Boundary terms in a cluster bound for the extended Hubbard model of poly(peri-naphthalene)

An infinite chain of C10H4 units is modelled by one π orbital on each of the sites A, B, C, D, E, F, G, L, M, O (carbon). Each cell's bonds, with the far end's cell offset in brackets, are of five types:
  α: A–B, C–D, G–L, M–O, with t = 2.4
  β: A–F, D–E, E–G, F–O, with t = 2.4
  γ: B–C, L–M, with t = 2.4
  δ: E–F, with t = 2.4
  ζ: D–A(1), G–O(1), with t = 2.2
Coordination numbers are 3 for A, D, E, F, G and O, and 2 for B, C, L and M.

  H = Σ_bonds [−t T_ij + V q_i q_j] + Σ_sites (U/2) q_i²,

with T_ij = Σ_σ (c†_iσ c_jσ + h.c.) and q_i = n_i − 1. Here V = 1 and U = 5. Energies are in eV. There are n = 9/10 electrons per site, or 9 per cell (the neutral chain has 10 per cell, so it is doped), and e is the ground-state energy per site.

Take the cluster B0 C0 D0 E0 F0 A1, with sites numbered 1 to 6 in that order. Sites are named by position, so B1 is site B of cell 1. Which equalities between the means of equivalent operators raise its lower bound on e most, once the weights of H's own terms are optimized?

Bounds are rounded outwards (lower ones down, upper ones up). Gaps and percentages come from the printed numbers.

Averaging a ground state over the lattice's symmetries keeps its energy and gives equivalent terms equal means. The equivalent sites are A ~ D ~ G ~ O, B ~ C ~ L ~ M and E ~ F. So if a cluster operator h has the same total coefficient, for each type of term, as one cell of H − μ Σ q_i, then 10e + μ = ⟨h⟩, which is at least the lowest level λ of h over all sectors of particle number and Sᶻ. Each bound has its own best μ, and a cluster's means refer to a mixture of the lowest states of h with the right density. The cluster has the bonds α 23, β 34, γ 12, δ 45, ζ 36. Equal weights give
  h = −9.6(T_23 + T_34) − 4.8 T_12 − 2.4 T_45 − 4.4 T_36 + 5(q_1² + q_2² + q_3² + q_6²) + 2.5(q_4² + q_5²) + 4(q_2 q_3 + q_3 q_4) + 2(q_1 q_2 + q_3 q_6) + q_4 q_5 − μ[2(q_1 + q_2 + q_3 + q_6) + (q_4 + q_5)],
and e ≥ −3.0154 at μ ≈ −1.45. The largest sector has 400 states. Some of the means that should agree are (uncertified)
  q_3² 0.478, q_6² 0.169;
  q_1² 0.342, q_2² 0.416;
  q_4² 0.465, q_5² 0.392;
  q_3 −0.060, q_6 −0.113;
  q_1 −0.142, q_2 −0.035;
  q_4 −0.007, q_5 −0.291.
The optimized weights, at μ = −2.04, round to
  h = −9.6 T_23 − 9.6 T_34 − 4.8 T_12 − 2.4 T_45 − 4.4 T_36 + 9.65 q_3² + 0.35 q_6² + 2.04 q_1² + 7.96 q_2² + 4.48 q_4² + 0.52 q_5² + 4 q_2 q_3 + 4 q_3 q_4 + 2 q_1 q_2 + q_4 q_5 + 2 q_3 q_6 + 7.25 q_3 + 0.91 q_6 + 2.73 q_1 + 5.43 q_2 + 3.36 q_4 + 0.72 q_5.
With 0, 1, 2, … electrons the lowest levels are about 17.60, −6.89, −23.71, −28.13, −30.38, −30.710, −30.711, −28.56, −25.91, −17.61, −6.06, 21.54, 58.40. The proved minimum gives e ≥ [−30.7106 + 2.04]/10 ≥ −2.8671.

Upper bounds come from trial states. Uncorrelated sites, filled at random so as to minimize just the on-site terms, have energy 0.263. A Hartree–Fock state with no appreciable local spins and about equal densities on equivalent sites gives e ≤ −2.2994. Matrix-product states of bond dimension 16, 40 and 100 give e ≤ −2.1251, −2.2969 and −2.3649. A gap is the distance from a lower bound to −2.3649, relative to the energy 0.263 + 2.3649 = 2.6279 gained over the uncorrelated sites.

If operators O₁ and O₂ are equivalent in the lattice, a multiple of O₁ − O₂ may be added to h, and the best one forces ⟨O₁⟩ = ⟨O₂⟩. We write S_i for the spin at i, X_ij = Σ_σ (c†_iσ c_jσ + h.c.)(n_i,−σ − ½), Y_ij = Σ_σ (c†_iσ c_jσ + h.c.)(n_i,−σ − n_j,−σ)², S_ij = ½ c†_i σ c_j + h.c. (σ being the Pauli matrices) and R_kij = c†_k↑ c†_k↓ (c_i↓ c_j↑ + c_j↓ c_i↑) + h.c. For the five types of operator whose means disagree most, among simple ones on up to three orbitals, imposing just the most violated relation gives
  T_24 − T_15, with mean 0.700: e ≥ −2.8181;
  Y_24 − Y_15, with mean 0.332: e ≥ −2.8323;
  q_5² T_24 − q_4² T_15, with mean 0.320: e ≥ −2.8299;
  q_1² T_24 − q_2² T_15, with mean 0.293: e ≥ −2.8266;
  R_214 − R_125, with mean 0.245: e ≥ −2.8335.
Each step below makes such trials and keeps the best, reoptimizing all coefficients. An arrow is a translation, and ~ another symmetry.
step | O₁ | O₂ | their sites | ⟨O₁⟩, ⟨O₂⟩ before | both after | lower bound | its rise as a share of the starting gap
1 | T_24 | T_15 | C0 E0 ~ B0 F0 | 0.166, −0.534 | −0.061 | −2.8181 | 10%
2 | T_25 | T_14 | C0 F0 ~ B0 E0 | −0.282, −0.557 | −0.453 | −2.8128 | 1.1%
3 | X_42 | X_51 | E0 C0 ~ F0 B0 | 0.023, −0.006 | 0.018 | −2.8123 | 0.1%
4 | q_2 T_14 | q_1 T_25 | C0 B0 E0 ~ B0 C0 F0 | 0.067, 0.048 | 0.061 | −2.8117 | 0.1%
5 | S_1·S_4 | S_2·S_5 | B0 E0 ~ C0 F0 | −0.031, −0.041 | −0.034 | −2.8113 | 0.1%
6 | S_4·S_12 | S_5·S_12 | E0 B0 C0 ~ F0 B0 C0 | −0.001, −0.012 | −0.006 | −2.8109 | 0.1%
7 | X_41 | X_52 | E0 B0 ~ F0 C0 | 0.015, 0.004 | 0.010 | −2.8107 | 0.04%
8 | q_2 q_4 | q_1 q_5 | C0 E0 ~ B0 F0 | 0.006, −0.005 | 0.004 | −2.8105 | 0.04%

Optimizing the weights of H's terms imposes 6 relations and gives −2.8671. Whole families, with P_ij = c†_i↑ c†_i↓ c_j↓ c_j↑ + h.c., add to that:
family | more relations | lower bound | share of that gap closed
+ T_ij | 2 | −2.8128 | 11%
+ S_k·S_ij | 6 | −2.8196 | 9.5%
+ q_k² T_ij | 6 | −2.8201 | 9.4%
+ R_kij | 6 | −2.8224 | 8.9%
+ Y_ij | 2 | −2.8303 | 7.3%
+ q_k T_ij | 6 | −2.8331 | 6.8%
+ q_k S_i·S_j | 6 | −2.8393 | 5.5%
+ X_ij | 7 | −2.8628 | 0.9%
+ q_i q_j | 2 | −2.8636 | 0.7%
+ S_i·S_j | 2 | −2.8636 | 0.7%
+ q_k² S_i·S_j | 6 | −2.8638 | 0.7%
+ q_k q_i q_j | 2 | −2.8644 | 0.5%
+ P_ij | 2 | −2.8651 | 0.4%
+ q_i q_j² | 7 | −2.8660 | 0.2%
+ the families on up to two orbitals together | 26 | −2.8109 | 11%
+ the families on up to three orbitals together | 64 | −2.8097 | 11%
The first eight families' largest mismatches at the optimized weights are T_24 0.166 against T_15 −0.534; S_1·S_25 0.177 against S_2·S_14 −0.058; q_5² T_24 0.068 against q_4² T_15 −0.252; R_214 0.050 against R_125 −0.195; Y_24 0.075 against Y_15 −0.257; q_1 T_25 0.206 against q_2 T_14 0.002; q_5 S_1·S_2 0.056 against q_4 S_1·S_2 0.018; X_15 0.051 against X_24 0.023.
The family q_i² q_j², with two relations, gains next to nothing alone and has no row. The last row took 2 s from a warm start, and the eight chosen relations reach 99% of its gain over their starting point.

The gap 0.4448 of the best bound splits among the terms of H by the difference of their uncertified means:
term | coefficient per site | mean in the bound | in the best trial state | part of the gap
q_i² on A, D, G and O | 1 | 0.4475 | 0.4256 | −0.022
q_i² on B, C, L and M | 1 | 0.3883 | 0.3957 | 0.007
q_i² on E and F | 0.5 | 0.4244 | 0.4217 | −0.001
T_ij on α bonds | −0.96 | 0.9952 | 1.0733 | −0.075
q_i q_j on α bonds | 0.4 | −0.1109 | −0.1195 | −0.003
T_ij on β bonds | −0.96 | 1.2608 | 1.0523 | 0.200
q_i q_j on β bonds | 0.4 | −0.1843 | −0.1249 | 0.024
T_ij on γ bonds | −0.48 | 1.5451 | 1.3283 | 0.104
q_i q_j on γ bonds | 0.2 | −0.2301 | −0.1722 | 0.012
T_ij on δ bonds | −0.24 | 1.3052 | 0.9912 | 0.075
q_i q_j on δ bonds | 0.1 | −0.1905 | −0.1155 | 0.008
T_ij on ζ bonds | −0.44 | 0.9881 | 0.7404 | 0.109
q_i q_j on ζ bonds | 0.2 | −0.0949 | −0.0578 | 0.007

Result: −2.8097 ≤ e ≤ −2.3649 eV, a gap of 17%. The lower bound comes from adding the families on up to three orbitals together, by a separate certificate that is not shown. The best mean-field energy found, −2.2994, is too high by 0.0655 to 0.5103.